H in a magnetic field of 1.5 and in a tube of radius 5, m = −1, odd in z: a moment bootstrap for the energy, and which identities to add

An electron moves at distance r from a charge 1 fixed at the origin, and at distance ρ from the z axis. A magnetic field of strength 1.5 is parallel to z. In the symmetric gauge, and with spin left out, it adds 1.5²/8 times the squared distance from the axis, and 1.5/2 times the angular momentum about it. A hard wall confines it to ρ ≤ 5. E is the lowest level with angular momentum −1 about the z axis that is odd in z. In atomic units
  H = −∇²/2 + V, with V = −1/r − 3/4 + 9ρ²/32.
A large variational calculation gives E ≈ 0.521142 (computed). The task is to prove a lower bound without a basis set.

The configurations are 0 ≤ ρ ≤ r with ρ ≤ 5. The lowest state is unique and has no nodes beyond those that its symmetry forces, so it is χ times a function of r and ρ, where χ = (x − iy)z. As ∇²χ = 0, ∇²(χf) = χΔf, where Δf = ∇²f + 2∇χ·∇f/χ. Then
  |∇r|² = 1, |∇ρ|² = 1, ∇r·∇ρ = ρ/r, Δr = 6/r, Δρ = 3/ρ.

Let ψ be the lowest state, ⟨X⟩ the mean of X with weight |ψ|², and g = ∇ ln(ψ/χ). For any function f, ⟨f(H − E)⟩ = 0, which after integrating by parts reads
  ⟨f|g|²/2 + f(V − E) − Δf/4⟩ = 0.
For any vector field Y, integrating by parts gives
  ⟨Y·g + div Y/2⟩ = 0,
where div includes the weight |χ|², so that div(h∇v) = ∇h·∇v + hΔv. Here Y and ∇f must stay bounded near the charges, have no jumps, and grow at most like a power, so that no boundary term is left. The bootstrap keeps a few of these identities, forgets that they come from a wave function, and allows any probability distribution of the configuration and of g that satisfies them. The bound is the lowest energy of any allowed distribution. An identity that this distribution already satisfies can't improve it alone. One that it violates may not either, if other distributions tie with it. To prove a bound, add the identities with multipliers, so that f and Y become sums. Completing the square in g gives
  ⟨f(V − E) − Δf/4 + div Y/2 − |Y|²/(2f)⟩ ≤ 0, provided that f ≥ 0.
So if the function in these brackets is nowhere negative with E₀ in place of E, then (E − E₀)⟨f⟩ ≥ 0, and E ≥ E₀. “Proved” means that this was verified rigorously for all configurations by Bernstein subdivision. Proved bounds are rounded down, and the gaps and their percentages come from the bounds and E as printed. Limits are for ε → 0⁺, and a vanishing probability can still add to a mean that is large there. The distributions are rounded, so they meet even the kept identities only to within about 3% of their terms.

Each round scans a list of 16 simple identities for single additions, taking each f with its matching Y. It also looks for groups, by adding all the identities up to some degree and, if they gain, dropping the least useful in turn. It sets aside additions that gain too little, are numerically doubtful, or would bring more than 6 new identities or 17 in all. Of the rest it keeps the one with the largest estimate of ln(old gap/new gap)/(n + 1), even if another has a better bound. Here n is the number of identities added, and the gap is to the computed E. Any other additions shown are picked afterwards, and only if their bounds are worse and don't nearly tie. The tests on the distributions also come afterwards, and play no part in the choice.

Start with (1) and (2):
  (1) f = 1: ⟨|g|²⟩/2 − ⟨1/r⟩ − 3/4 + 9⟨ρ²⟩/32 − E = 0.
  (2) Y = ∇r: ⟨∇r·g⟩ + 3⟨1/r⟩ = 0.
With f = 1 and Y = 0.4∇r, E ≥ −0.83 is proved, which leaves a gap of 1.4 to the computed E.

Round 1. Some of the candidate identities:
  (3) f = r: ⟨r|g|²⟩/2 − 3⟨1/r⟩/2 − 1 − 3⟨r⟩/4 + 9⟨rρ²⟩/32 − E⟨r⟩ = 0.
  (4) Y = r∇r: ⟨r∇r·g⟩ + 7/2 = 0.
  (5) Y = ρ∇ρ: ⟨ρ∇ρ·g⟩ + 2 = 0.
  (6) f = r²: ⟨r²|g|²⟩/2 − 7/2 − ⟨r⟩ − 3⟨r²⟩/4 + 9⟨r²ρ²⟩/32 − E⟨r²⟩ = 0.
  (7) Y = r²∇r: ⟨r²∇r·g⟩ + 4⟨r⟩ = 0.
  (8) f = ρ²: ⟨ρ²|g|²⟩/2 − 2 − ⟨ρ²/r⟩ − 3⟨ρ²⟩/4 + 9⟨ρ⁴⟩/32 − E⟨ρ²⟩ = 0.
  (9) Y = ρ²∇r: ⟨ρ²∇r·g⟩ + 4⟨ρ²/r⟩ = 0.
Adding identities to those kept so far would give (computed):
  (3) and (4): no gain (meaning under about 1% of what is left to gain)
  (5): E ≥ 0.38
  (6) and (7): no gain
  (8) and (9): E ≥ −0.73
Keep (5). With f = 1 and Y = 0.43∇r + 0.61ρ∇ρ, E ≥ 0.374 is proved, which leaves a gap of 0.15.
The allowed distribution with the lowest energy is about this one (computed), which no wave function has:
  probability 0.73 at r = 1.79, ρ = 1.79 (perpendicular to the axis), with g = −0.43∇r − 1.09∇ρ
  probability 0.27 at r = 1/ε, ρ = 0 (far away, along the axis), with g = −0.43∇r

Round 2. Some of the candidate identities, tested on this distribution with E = 0.374:
  (8) as above.
    Here the left side is 2.70 − 2.00 − 1.31 − 1.75 + 2.11 − 0.87 ≈ −1.12.
  (9) as above.
    Here the left side is −3.56 + 5.23 ≈ 1.67.
  (10) f = r³: ⟨r³|g|²⟩/2 − 6⟨r⟩ − ⟨r²⟩ − 3⟨r³⟩/4 + 9⟨r³ρ²⟩/32 − E⟨r³⟩ = 0.
    Here the left side tends to −∞.
  (11) Y = r³∇r: ⟨r³∇r·g⟩ + 9⟨r²⟩/2 = 0.
    Here the left side tends to −∞.
  (3) as above.
    Here the left side tends to −∞.
  (4) as above.
    Here the left side tends to −∞.
Adding identities to those kept so far would give (computed):
  (8) and (9): E ≥ 0.465
  (10) and (11): no gain
  (3) and (4): no gain
Keep (8) and (9). Leaving one of them out would give, for example (computed):
  (8) alone: E ≥ 0.380
  (9) alone: E ≥ 0.404
With f = 1 + 0.036ρ² and Y = (0.334 + 0.09ρ²)∇r + 0.674ρ∇ρ, E ≥ 0.464 is proved, which leaves a gap of 0.057.
The allowed distribution with the lowest energy is about this one (computed), which no wave function has:
  probability 0.55 at r = 1/ε + 0.9, ρ = 0.9 (far away, along the axis), with g = −0.395∇r − 0.589∇ρ
  probability 0.45 at r = 2.07, ρ = 2.07 (perpendicular to the axis), with g = −0.623∇r − 1.21∇ρ
  probability 0.13ε at r = ε, ρ = 0 (at the origin, along the axis), with g = −0.334∇r

Round 3. Some of the candidate identities, tested on this distribution with E = 0.464:
  (10) as above.
    Here the left side tends to −∞.
  (11) as above.
    Here the left side tends to −∞.
  (6) as above.
    Here the left side tends to −∞.
  (7) as above.
    Here the left side tends to −∞.
  (12) Y = ρ³∇ρ: ⟨ρ³∇ρ·g⟩ + 3⟨ρ²⟩ = 0.
    Here the left side is −7.55 + 7.12 ≈ −0.43.
  (3) as above.
    Here the left side tends to −∞.
  (4) as above.
    Here the left side tends to −∞.
  (13) Y = rρ∇ρ: ⟨rρ∇ρ·g⟩ + 2⟨r⟩ + ⟨ρ²/r⟩/2 = 0.
    Here the left side tends to +∞.
Adding identities to those kept so far would give (computed):
  (10) and (11): no gain
  (6) and (7): no gain
  (12): E ≥ 0.479
  (3), (4) and (13): E ≥ 0.514
Keep (3), (4) and (13). Leaving one of them out would give, for example (computed):
  (3) and (4) alone: no gain
  (3) and (13) alone: E ≥ 0.477
With f = 1 + 0.6667r and Y = (0.668 + 0.458r)∇r + (0.274ρ + 0.5rρ)∇ρ, E ≥ 0.5135 is proved, which leaves a gap of 0.0076.

Round 4. Some of the candidate identities:
  (14) f = rρ²: ⟨rρ²|g|²⟩/2 − 2⟨r⟩ − 5⟨ρ²/r⟩/2 − ⟨ρ²⟩ − 3⟨rρ²⟩/4 + 9⟨rρ⁴⟩/32 − E⟨rρ²⟩ = 0.
  (15) Y = rρ²∇r: ⟨rρ²∇r·g⟩ + 9⟨ρ²⟩/2 = 0.
Adding identities to those kept so far would give (computed):
  (14) and (15): no gain
  (12): E ≥ 0.5173
  (10) and (11): no gain
  (6) and (7): no gain
Keep (12). With f = 1 + 0.32r − 0.0599ρ² and Y = (0.496 + 0.2183r + 0.009ρ²)∇r + (0.408ρ + 0.24rρ − 0.046ρ³)∇ρ, E ≥ 0.5171 is proved, which leaves a gap of 0.0040.

Round 5. Some of the candidate identities:
  (16) Y = r²ρ∇ρ: ⟨r²ρ∇ρ·g⟩ + 2⟨r²⟩ + ⟨ρ²⟩ = 0.
Adding identities to those kept so far would give (computed):
  (15): no gain
  (6) and (16): E ≥ 0.5185
  (6) and (7): no gain
  (10) and (11): no gain
  (14) and (15): no gain
Keep (6) and (16). Leaving one of them out would give, for example (computed):
  (6) alone: no gain
With f = 1 + 0.2485r + 0.0012r² − 0.0503ρ² and Y = (0.4604 + 0.183r + 0.013ρ²)∇r + (0.438ρ + 0.19rρ + 0.0008r²ρ − 0.04ρ³)∇ρ, E ≥ 0.5185 is proved, which leaves a gap of 0.0026.
One more round was tried, but did not end in a better proved bound.

With 11 identities, the gap is 0.20% of the first one.